He₂³⁺ at a bond length of 2 in a trap: a two-sided bound from Temple's inequality, and the terms that raise the lower bound

An electron moves around two fixed nuclei on the z axis: A, of charge 2, at z = −1, and B, of charge 2, at z = 1. Its distances are a from A, b from B and r from the origin. A harmonic trap of frequency 1 is centred on the origin. E is the ground-state energy. In atomic units, without the constant Coulomb energy between A and B,
  H = −∇²/2 + V, with V = −2/a − 2/b + r²/2.
The task is to bound E from both sides, without a basis set. Proved bounds are rounded outwards at each step, starting from unrounded values. The window and the final percentages come from the printed energies, and a number after “at most” is rounded up.

Use the prolate spheroidal coordinates λ = (a + b)/2 and μ = (a − b)/2, and let p = λ² − μ², so that λ ≥ 1, −1 ≤ μ ≤ 1 and V = (−1 + λ² + μ²)/2 − 4λ/p. The lowest state is unique and has no nodes, so it is a function of λ and μ that is even in μ. With Δ = ∇²,
  |∇λ|² = (λ² − 1)/p, |∇μ|² = (1 − μ²)/p, ∇λ·∇μ = 0, Δλ = 2λ/p, Δμ = −2μ/p.

Let E₁ be the next level among states of this form, or the start of their continuum if there is none. On these states (H − E)(H − E₁) ≥ 0, as no level lies between. For a trial state with mean ⟨H⟩ < E₁ and variance σ² = ⟨H²⟩ − ⟨H⟩², that gives
  ⟨H⟩ − σ²/(E₁ − ⟨H⟩) ≤ E ≤ ⟨H⟩ (Temple's inequality).
E₁ may be replaced by a proved lower bound that is still above ⟨H⟩, but not by a variational estimate, which is too high. So first bound E₁ from below.

Share the kinetic energy between K = −κ∇²/2 − 2/a − 2/b and L = −η²∇²/2 + r²/2, with κ + η² = 1.
Take K first. In every state of this symmetry ⟨1/a⟩ = ⟨1/b⟩, so both nuclei may be put at A. Dropping the condition on parity can then only lower each level. The result is hydrogen-like, with levels −8/(κn²), and among all states with this angular momentum about the axis there is one with n = 1 below those with n = 2. So its two lowest levels are at least K₀ = −8/κ and K₁ = −2/κ.
Now take L. This is an oscillator with frequencies η across the axis and η along it. So its two lowest levels are at least L₀ = 1.5η and L₁ = 3.5η.
By Weyl's inequality, E₁ is at least K₁ + L₀ and at least K₀ + L₁. Scan η from 0 to 0.95 in steps of 0.05. Some of the results, including the best, are:
  η | K₁ + L₀ | K₀ + L₁
  0 | −2.00 | −8.00
  0.3 | −1.75 | −7.75
  0.6 | −2.23 | −10.40
  0.9 | −9.18 | −38.96
The best is η = 0.3, which proves E₁ ≥ −1.75.

So use E₁ ≥ −1.75. Now take ψ = P exp(−S). For any function g,
  H(g exp(−S)) = (Wg + ∇S·∇g − Δg/2) exp(−S), with W = V + ΔS/2 − |∇S|²/2.
The variance is the mean square of Hψ/ψ − ⟨H⟩, the deviation of the local energy. Each round shows how much of it lies in a few regions, but chooses its term by scanning a fixed list of 13 terms for P and 3 for S, with S limited to three terms in all. A constant in a denominator is tried at two values, and the better is used. Terms are ranked by the lower bound that they give. The best term, one of the next four, the one with the lowest ⟨H⟩ and a few drawn at random are shortlisted and optimized more thoroughly, and the best of them is kept. A large variational calculation, which is no part of the proof, is done first to set the regions and the constants, to measure gains and to judge when to stop.
The tables below are only computed. Those of the shortlists use unrounded values, and leave out near-ties with the best. For each state that is kept, P is optimized again after S is rounded, and ⟨H⟩ and σ² are enclosed by quadrature with rigorous error bounds.

Start with S = 2.7λ and P = 1. The local energy is
  W = −3.645(λ² − 1)/p + 0.5(−1 + λ² + μ²) − 1.3λ/p,
so its mean and variance follow from those of its terms, which are shown rounded:
  term | mean | covariances with the terms so far
  (λ² − 1)/p | 0.3970 | 0.06169
  −1 + λ² + μ² | 0.9291 | 0.1750, 0.6725
  λ/p | 1.0720 | −0.0178, −0.0831, 0.4042
Then ⟨H⟩ ≈ −2.3761 and σ² ≤ 0.973. Temple's correction is at most 0.973/0.626 ≤ 1.56, which proves −3.94 ≤ E ≤ −2.376.

Round 1. Of four regions, which may overlap, those with the most variance are:
  region | probability | share of σ² | mean deviation there
  min(a, b) < 0.25 | 3% | 60% | −3.2
  λ < 1.03 | 9% | 31% | 0.4
  μ² < 0.012 | 14% | 5% | 0.50
With S = αλ, some shortlisted terms for P have these values of ∇S·∇g − Δg/2:
  g = μ⁶: 3(7μ⁶ − 5μ⁴)/p
  g = μ²: (3μ² − 1)/p
  g = λ²: (1 − 2αλ − 3λ² + 2αλ³)/p
With all the parameters optimized again for each shortlisted term:
  term | its coefficient | ⟨H⟩ | σ² | lower bound
  μ⁶ in P | 0.36 | −2.4516 | 0.466 | −3.115
  μ² in P | 1.4 | −2.5599 | 0.157 | −2.753
  λ² in S | no gain (meaning under about 1% of what is left to gain)
  1/(0.5 + λ + μ) + 1/(0.5 + λ − μ) in P | 0.84 | −2.4412 | 0.517 | −3.189
  μ² in S | −0.76 | −2.5590 | 0.0867 | −2.666
  λ² in P | 0.80 | −2.3773 | 0.961 | −3.91
Keep μ² in S, although μ² in P gives a lower ⟨H⟩. Rounded, S = 2.6λ − 0.77μ² and P = 1.
Then ⟨H⟩ ≈ −2.5583 and σ² ≤ 0.0877. Temple's correction is at most 0.0877/0.808 ≤ 0.109, which proves −2.668 ≤ E ≤ −2.558.

Round 2. Of four regions, which may overlap, those with the most variance are:
  region | probability | share of σ² | mean deviation there
  min(a, b) < 0.25 | 7% | 9% | −0.11
  λ < 1.03 | 8% | 10% | 0.25
  λ > 1.65 | 10% | 57% | 0.50
With S = αλ + βμ², some shortlisted terms for P have these values of ∇S·∇g − Δg/2:
  g = λ: (−α − λ + αλ²)/p
  g = λ³: (3λ − 3αλ² − 6λ³ + 3αλ⁴)/p
  g = 1/(3 + λ): (α(1 − λ²)/(3 + λ)² + λ/(3 + λ)² + (1 − λ²)/(3 + λ)³)/p
With all the parameters optimized again for each shortlisted term:
  term | its coefficient | ⟨H⟩ | σ² | lower bound
  λ² in S | 0.35 | −2.57312 | 0.00881 | −2.5838
  λ in P | −11 | −2.57233 | 0.0148 | −2.5903
  λ³ in P | 2.4 | −2.57297 | 0.0100 | −2.5851
  1/(3 + λ) in P | −3.1 | −2.57219 | 0.0158 | −2.5914
Keep λ² in S. Rounded, S = 1.73λ − 0.81μ² + 0.35λ² and P = 1.
Then ⟨H⟩ ≈ −2.57317 and σ² ≤ 0.00881. Temple's correction is at most 0.00881/0.823 ≤ 0.0108, which proves −2.5840 ≤ E ≤ −2.5731.

Round 3. Of four regions, which may overlap, those with the most variance are:
  region | probability | share of σ² | mean deviation there
  min(a, b) < 0.25 | 7% | 22% | −0.07
  λ < 1.03 | 8% | 24% | 0.01
  μ² < 0.012 | 9% | 18% | 0.13
With S = αλ + βμ² + γλ², some shortlisted terms for P have these values of ∇S·∇g − Δg/2:
  g = μ²: (−1 + 3μ² + 4βμ² − 4βμ⁴)/p
  g = λ: (−α − λ − 2γλ + αλ² + 2γλ³)/p
  g = μ⁴: (−6μ² + 10μ⁴ + 8βμ⁴ − 8βμ⁶)/p
  g = 1/(3 + λ): (α(1 − λ²)/(3 + λ)² + 2γ(λ − λ³)/(3 + λ)² + λ/(3 + λ)² + (1 − λ²)/(3 + λ)³)/p
  g = 1/λ²: (3/λ⁴ + 2α/λ³ − 1/λ² + 4γ/λ² − 2α/λ − 4γ)/p
With all the parameters optimized again for each shortlisted term:
  term | its coefficient | ⟨H⟩ | σ² | lower bound
  μ² in P | 0.58 | −2.5750545 | 5.97×10⁻⁵ | −2.575127
  λ in P | no gain
  μ⁴ in P | −0.079 | −2.5750029 | 5.73×10⁻⁴ | −2.575697
  1/(3 + λ) in P | no gain
  1/λ² in P | no gain
Keep μ² in P. Rounded, S = 1.734λ − 0.42μ² + 0.345λ² and P = 1 + 0.578μ².
Then ⟨H⟩ ≈ −2.57505434 and σ² ≤ 6.06×10⁻⁵. Temple's correction is at most 6.06×10⁻⁵/0.825 ≤ 7.35×10⁻⁵, which proves −2.5751279 ≤ E ≤ −2.5750543.

Round 4. Of four regions, which may overlap, those with the most variance are:
  region | probability | share of σ² | mean deviation there
  min(a, b) < 0.25 | 7% | 12% | 0.0045
  λ < 1.03 | 8% | 9% | −0.0055
  λ > 1.65 | 8% | 59% | −0.001
With S = αλ + βμ² + γλ², some shortlisted terms for P have these values of ∇S·∇g − Δg/2:
  g = 1/λ: (1/λ³ + α/λ² + 2γ/λ − α − 2γλ)/p
  g = λμ²: (λ(2μ² − 1) + 4βλ(μ² − μ⁴) + αμ²(λ² − 1) + 2γλμ²(λ² − 1))/p
With all the parameters optimized again for each shortlisted term:
  term | its coefficient | ⟨H⟩ | σ² | lower bound
  1/λ² in P | 0.016 | −2.5750565 | 3.52×10⁻⁵ | −2.575099
  1/λ in P | 0.027 | −2.5750547 | 4.77×10⁻⁵ | −2.575112
  λμ² in P | −0.0030 | −2.5750546 | 5.90×10⁻⁵ | −2.575126
Keep 1/λ² in P. Rounded, S = 1.69λ − 0.419μ² + 0.357λ² and P = 1 + 0.59μ² + 0.017/λ².
Then ⟨H⟩ ≈ −2.57505595 and σ² ≤ 3.62×10⁻⁵. Temple's correction is at most 3.62×10⁻⁵/0.825 ≤ 4.39×10⁻⁵, which proves −2.5750999 ≤ E ≤ −2.5750559.

Round 5. Of four regions, which may overlap, those with the most variance are:
  region | probability | share of σ² | mean deviation there
  min(a, b) < 0.25 | 7% | 10% | 0.0043
  λ < 1.03 | 8% | 9% | 0.0033
  λ > 1.65 | 8% | 42% | −0.003
With S = αλ + βμ² + γλ², some shortlisted terms for P have these values of ∇S·∇g − Δg/2:
  g = λμ⁴: (3λ(3μ⁴ − 2μ²) + 8βλ(μ⁴ − μ⁶) + αμ⁴(λ² − 1) + 2γλμ⁴(λ² − 1))/p
  g = μ⁶: (3(7μ⁶ − 5μ⁴) + 12β(μ⁶ − μ⁸))/p
With all the parameters optimized again for each shortlisted term:
  term | its coefficient | ⟨H⟩ | σ² | lower bound
  λμ⁴ in P | −0.011 | −2.57505932 | 2.13×10⁻⁵ | −2.5750851
  1/(3 + λ) in P | −0.49 | −2.57505957 | 1.90×10⁻⁵ | −2.5750826
  μ⁶ in P | 0.0049 | −2.57505666 | 3.09×10⁻⁵ | −2.5750941
  λ in P | 0.030 | −2.57505939 | 1.96×10⁻⁵ | −2.5750831
  1/(0.5 + λ + μ) + 1/(0.5 + λ − μ) in P | 0.0053 | −2.57505947 | 1.80×10⁻⁵ | −2.5750813
Keep 1/(0.5 + λ + μ) + 1/(0.5 + λ − μ) in P, although 1/(3 + λ) in P gives a lower ⟨H⟩. Rounded, S = 1.675λ − 0.412μ² + 0.361λ² and P = 1 + 0.598μ² + 0.016/λ² + 0.0054(1/(0.5 + λ + μ) + 1/(0.5 + λ − μ)).
Then ⟨H⟩ ≈ −2.57505950 and σ² ≤ 1.81×10⁻⁵. Temple's correction is at most 1.81×10⁻⁵/0.825 ≤ 2.20×10⁻⁵, which proves −2.5750816 ≤ E ≤ −2.5750595.
Only five rounds were planned, so stop here.

The window is 2.2×10⁻⁵ wide. The large variational calculation gives E ≈ −2.5750615 and E₁ ≤ 0.03 (computed). So 91% of the window lies below E, and a better bound on E₁ could cut Temple's correction by at most 69%.